Randomly cut springs in a harmonic rock-salt lattice: the zero-point energy

Atoms of mass 1 (A) and 1/2 (B) on an infinite rock-salt lattice of A and B atoms move in three dimensions. A spring along the unit vector d costs ½K(d·(x_i − x_j))², with K = 4 to first neighbours (3 springs per atom) and K = 1 to second neighbours (6 springs per atom). Independently, with probability 1/5, each spring is removed.
Bound the quantum ground-state energy per atom, e, with ħ = 1.

Bounds and ranges, including those in percent, are rounded outwards (lower ends down, upper ends up). Gaps and other percentages come from the printed bounds.

Let ξ = 1 or 0 be the factor on a spring's stiffness, so that ξ_k = ⟨ξᵏ⟩ = 0.8 for every k ≥ 1. With D the force-constant matrix in mass-weighted coordinates, e = ½ tr √D per atom. This is 6.0396 to 6.0412 if every ξ = 1, and 0 if every ξ = 0. It is jointly concave in the ξ's and, as a trace norm, jointly convex in their square roots. By Jensen's inequality, the uniform crystal with ξ = 0.8 gives e ≤ 5.404, and that with ξ = 0.64 = ⟨√ξ⟩² gives e ≥ 4.831. The latter is also the energy of two pure domains, up to rounding.

At most μ₀ = 3 modes per atom can have ω > 0. The moments μ_k = tr Dᵏ per atom are sums over closed walks on the springs. Staying on one has the weight K(1/m_i + 1/m_j), and stepping to another at the same atom ±K/m times the cosine of their angle. Using one spring j times brings a factor ξ_j:
μ₁ = 54ξ₁ = 43.2
μ₂ = 492ξ₂ + 810ξ₁² = 912
μ₃ = 5400ξ₃ + 20844ξ₁ξ₂ + 9423ξ₁³ = 22484.736
μ₄ = 63024ξ₄ + 294432ξ₁ξ₃ + 129513ξ₂² + 468702ξ₁²ξ₂ + (159903/2)ξ₁⁴ = 594467.5584

Now 2e sums ω over the modes, and μ_k sums ω²ᵏ. By Hölder's inequality, e ≤ ½√(μ₀μ₁) ≤ 5.693 and e ≥ ½√(μ₁³/μ₂) ≥ 4.701. Polynomials that are nonnegative for ω ≥ 0 and have no odd power beyond ω, summed over the modes, do better:
(ω − 3)²(ω − 5)²(ω² + 16ω + 79) = ω⁶ − 83ω⁴ + 3811ω² − 15360ω + 17775 ≥ 0, so 30720e ≤ 17775μ₀ + 3811μ₁ − 83μ₂ + μ₃, or e ≤ 5.363.
ω(ω − 3)²(ω − 5)²(79ω³ + 1264ω² + 7201ω + 15360) = 79ω⁸ − 5597ω⁶ + 145549ω⁴ − 2066175ω² + 3456000ω ≥ 0, so 6912000e ≥ 2066175μ₁ − 145549μ₂ + 5597μ₃ − 79μ₄, or e ≥ 5.121.

Such polynomials with n double roots need the moments up to μ_2n, and the best roots are Gauss nodes. The moments are exact, from an expansion in the fluctuations of ξ with the listed number of terms.
n | μ_2n/μ_(2n−1) | terms | e ≥ | e ≤ | gap/upper bound | seconds from n − 1 to n
2 | 26.4 | 10416 | 5.146 | 5.351 | 3.8% | 0.03
3 | 28.2 | 312360 | 5.251 | 5.318 | 1.3% | 1
In all, 5.251 ≤ e ≤ 5.318.

The random mixture lies 8.6% to 10.1% above two pure domains. At other probabilities, with n = 3:
probability | μ₁ | μ₂ | e ≥ | e ≤ | excess over domains
0.1 | 48.6 | 1098.9 | 5.643 | 5.695 | 3.7% to 4.8%
0.25 | 40.5 | 824.625 | 5.043 | 5.120 | 11.3% to 13.1%
0.5 | 27 | 448.5 | 3.850 | 4.003 | 27.4% to 32.6%
0.75 | 13.5 | 173.625 | 2.243 | 2.384 | 48.5% to 57.9%
0.9 | 5.4 | 57.3 | 0.9781 | 1.0018 | 61.9% to 65.9%